Casimir bounds for Cu₉Ni₄ as a sawtooth chain of 6 triangles

Sites 1, 2, 12, 13 are Ni²⁺ (s = 1); sites 3…11 are Cu²⁺ (s = 1/2). H = Σ J Sᵢ·Sⱼ over 18 bonds (model values, cm⁻¹):
J = 60 on 1–3, 11–13
J = 40 on 2–3, 11–12
J = 10 on 1–2, 3–4, 3–5, 4–5, 5–6, 5–7, 6–7, 7–8, 7–9, 8–9, 9–10, 9–11, 10–11, 12–13
Bound E₀, the lowest of its 41,472 energies, by splitting H into solvable pieces.

Bounds are rounded outwards (lower ones down, upper ones up). Gaps, the slack and its shares come from the printed numbers.

If H is a sum of pieces, E₀ is at least the sum of their lowest eigenvalues. S(A) sums the spins on the sites A, so S(A)² = Σ s(s+1) + 2Σ Sᵢ·Sⱼ. Two such spins of sizes a and b, coupled to c (written a ⊗ b → c), have S(A)·S(B) = [c(c+1) − a(a+1) − b(b+1)]/2. Images are under (1 13)(2 12)(3 11)(4 10)(5 9)(6 8).

Minimizing each bond, E₀ ≥ −2×10×1×(1 + 1) − 2×60×(1/2)×(1 + 1) − 2×40×(1/2)×(1 + 1) − 12×10×(1/2)×(1/2 + 1) = −330. That would need S₃·S(1,2,4,5) = −2×1 − 2×0.75 = −3.5, below its minimum −2.

A star is a site with some of its neighbours. A linear program shares the couplings among stars:
  10 S₇·S(5,6,8,9) ≥ −10×(1/2)×(2 + 1) = −15
  10 S₅·S(3,4,6) ≥ −10×(1/2)×(3/2 + 1) = −12.5; likewise S₉·S(8,10,11)
  10 S₁·S(2,3) ≥ −10×1×(3/2 + 1) = −25; likewise S₁₃·S(11,12)
  40 S₃·S(1,2) ≥ −40×(1/2)×(2 + 1) = −60; likewise S₁₁·S(12,13)
  10 S₃·S(1,4) ≥ −10×(1/2)×(3/2 + 1) = −12.5; likewise S₁₁·S(10,13)
Pairs in several pieces get their full J: 40 + 2×10 = 60 on 1–3 (and pairs equivalent by symmetry). So E₀ ≥ −15 − 2×12.5 − 2×25 − 2×60 − 2×12.5 = −235. No weights do better: ⟨Sᵢ·Sⱼ⟩ = −1.5 on 1–2, 12–13; −1 on 1–3, 11–13; −0.5 on 2–3, 6–7, 7–8, 11–12; −0.25 on 3–4, 3–5, 5–6, 5–7, 7–9, 8–9, 9–11, 10–11; −0.75 on 4–5, 9–10 obeys all such inequalities at this energy. But it makes S(1,2,3)² = 4.75 + 2×(−1.5 − 1 − 0.5) = −1.25, below its minimum 0.75.

Adding triangles:
  5 S(1,2,3)² ≥ 5×(1/2)×(3/2) = 3.75; likewise S(11,12,13)²
  30 S₃·S(1,2) ≥ −30×(1/2)×(2 + 1) = −45; likewise S₁₁·S(12,13)
  5 S(3,4,5)² ≥ 5×(1/2)×(3/2) = 3.75; likewise S(9,10,11)²
  5 S(5,6,7)² ≥ 5×(1/2)×(3/2) = 3.75; likewise S(7,8,9)²
  20 S₁·S₃ ≥ −20×(1/2)×(1 + 1) = −20; likewise S₁₁·S₁₃
Pairs in several pieces get their full J: 30 + 20 + 10 = 60 on 1–3; 30 + 10 = 40 on 2–3 (and pairs equivalent by symmetry). Subtract the squares' s(s+1) terms, 20×2 + 70×0.75 = 92.5. So E₀ ≥ 2×3.75 − 2×45 + 2×3.75 + 2×3.75 − 2×20 − 92.5 = −200.

S(A)², S(B)² and S(A)·S(B) commute, so mixed pieces are solvable too, bonded or not:
  40 S₃·S(1,2) + 5 S(1,2)² is least at 1/2 ⊗ 2 → 3/2: 40×(−1.5) + 5×6 = −30 [2 images]
  5 S(3,4,5)² ≥ 5×(1/2)×(3/2) = 3.75; likewise S(9,10,11)²
  5 S(5,6,7)² ≥ 5×(1/2)×(3/2) = 3.75; likewise S(7,8,9)²
  20 S₁·S₃ ≥ −20×(1/2)×(1 + 1) = −20; likewise S₁₁·S₁₃
Pairs in several pieces get their full J: 40 + 20 = 60 on 1–3 (and pairs equivalent by symmetry). Subtract the squares' s(s+1) terms, 60×0.75 + 20×2 = 85. So E₀ ≥ −2×30 + 2×3.75 + 2×3.75 − 2×20 − 85 = −170.

Any state's mean energy bounds E₀ from above. A collinear state with 3, 7, 11 down frustrates 1–2, 4–5, 5–6, 8–9, 9–10, 12–13 and gives −2×30 − 2×20 − 8×2.5 + 4×2.5 + 2×10 = −90. In a coupled state Sᵢ acts as gᵢS(A) (projection theorem), with g = 1 at first. Joining A to B adds the energy K times the product S(A)·S(B), where K = Σ J gᵢgⱼ over the bonds between them:
  Align S(8,10) to 1: g = 1/2.
  S₄ with S₅, 1/2 ⊗ 1/2 → 0: product (0 − 0.75 − 0.75)/2 = −0.75, K = 10, energy −7.5.
  S(8,10) with S₉, 1 ⊗ 1/2 → 1/2: product (0.75 − 2 − 0.75)/2 = −1, K = 2×10×(1/2) = 10, energy −10; g scales by (2 − 1)/0.75 = 4/3 and −1/3.
  S₆ with S₇, 1/2 ⊗ 1/2 → 0: product (0 − 0.75 − 0.75)/2 = −0.75, K = 10, energy −7.5.
  S₂ with S(8,9,10), 1 ⊗ 1/2 → 1/2: product (0.75 − 2 − 0.75)/2 = −1, K = 0, energy 0; g scales by (2 − 1)/0.75 = 4/3 and −1/3.
  S₁ with S(2,8,9,10), 1 ⊗ 1/2 → 3/2: product (3.75 − 2 − 0.75)/2 = 0.5, K = 10×(4/3) = 40/3, energy 20/3; g scales by (2 + 0.5)/3.75 = 2/3 and 1/3.
  S(1,2,8,9,10) with S₃, 3/2 ⊗ 1/2 → 1: product (2 − 3.75 − 0.75)/2 = −1.25, K = 60×(2/3) + 40×(4/9) = 520/9, energy −650/9; g scales by (3.75 − 1.25)/2 = 5/4 and −1/4.
  S(1,2,3,8,9,10) with S₁₁, 1 ⊗ 1/2 → 3/2: product (3.75 − 2 − 0.75)/2 = 0.5, K = 10×(5/108) + 10×(−5/54) = −25/54, energy −25/108; g scales by (2 + 0.5)/3.75 = 2/3 and 1/3.
  S(1,2,3,8,9,10,11) with S₁₃, 3/2 ⊗ 1 → 1/2: product (0.75 − 3.75 − 2)/2 = −2.5, K = 60×(1/3) = 20, energy −50; g scales by (3.75 − 2.5)/0.75 = 5/3 and −2/3.
  S(1,2,3,8,9,10,11,13) with S₁₂, 1/2 ⊗ 1 → 1/2: product (0.75 − 0.75 − 2)/2 = −1, K = 40×(5/9) + 10×(−2/3) = 140/9, energy −140/9.
So E₀ ≤ −2×7.5 − 10 + 20/3 − 650/9 − 25/108 − 50 − 140/9 < −156.34, with S = 1/2 carried by S(1,2,3,8…13).

method | certified E₀ | relative gap to −160.14
18 bonds | ≥ −330.00 | 106%
+ 63 stars | ≥ −235.00 | 47%
+ 6 triangles | ≥ −200.00 | 25%
8 pieces as above | ≥ −170.00 | 6.2%
best mixed pieces found on pairs, ≤ 6 connected sites, stars or bicliques (0.5 s) | ≥ −169.38 | 5.8%
SDP, ⟨O†O⟩ ≥ 0 for O linear in the spins (42 moments, <0.1 s) | ≥ −249.95 | 56%
SDP, O quadratic (1273 moments, 2 s) | ≥ −160.98 | 0.52%
collinear | ≤ −90.00 | 44%
coupled | ≤ −156.34 | 2.4%
matrix-product state (29 multiplets kept, S = 7/2, 2 s) | ≤ −160.14 | 0

Uncertified ⟨Sᵢ·Sⱼ⟩, averaged over images, in the matrix-product state (coupled state in brackets): 0.963 (0.667) on 1–2, −0.881 (−0.833) on 1–3, −0.582 (−0.556) on 2–3, −0.038 (−0.023) on 3–4, 0.011 (0.012) on 3–5, −0.656 (−0.625) on 4–5, −0.219 (−0.250) on 5–6, −0.0001 (0.000) on 5–7, −0.455 (−0.375) on 6–7. The last split's slack, −160.14 + 170 = 9.86, divides among its pieces by how far their means in that state (from unrounded correlations) exceed their minima:
piece | mean | minimum | share with images
20 S₁·S₃ | −17.62 | −20 | 48%
40 S₃·S(1,2) + 5 S(1,2)² | −28.88 | −30 | 23%
5 S(5,6,7)² | 4.52 | 3.75 | 16%
5 S(3,4,5)² | 4.41 | 3.75 | 13%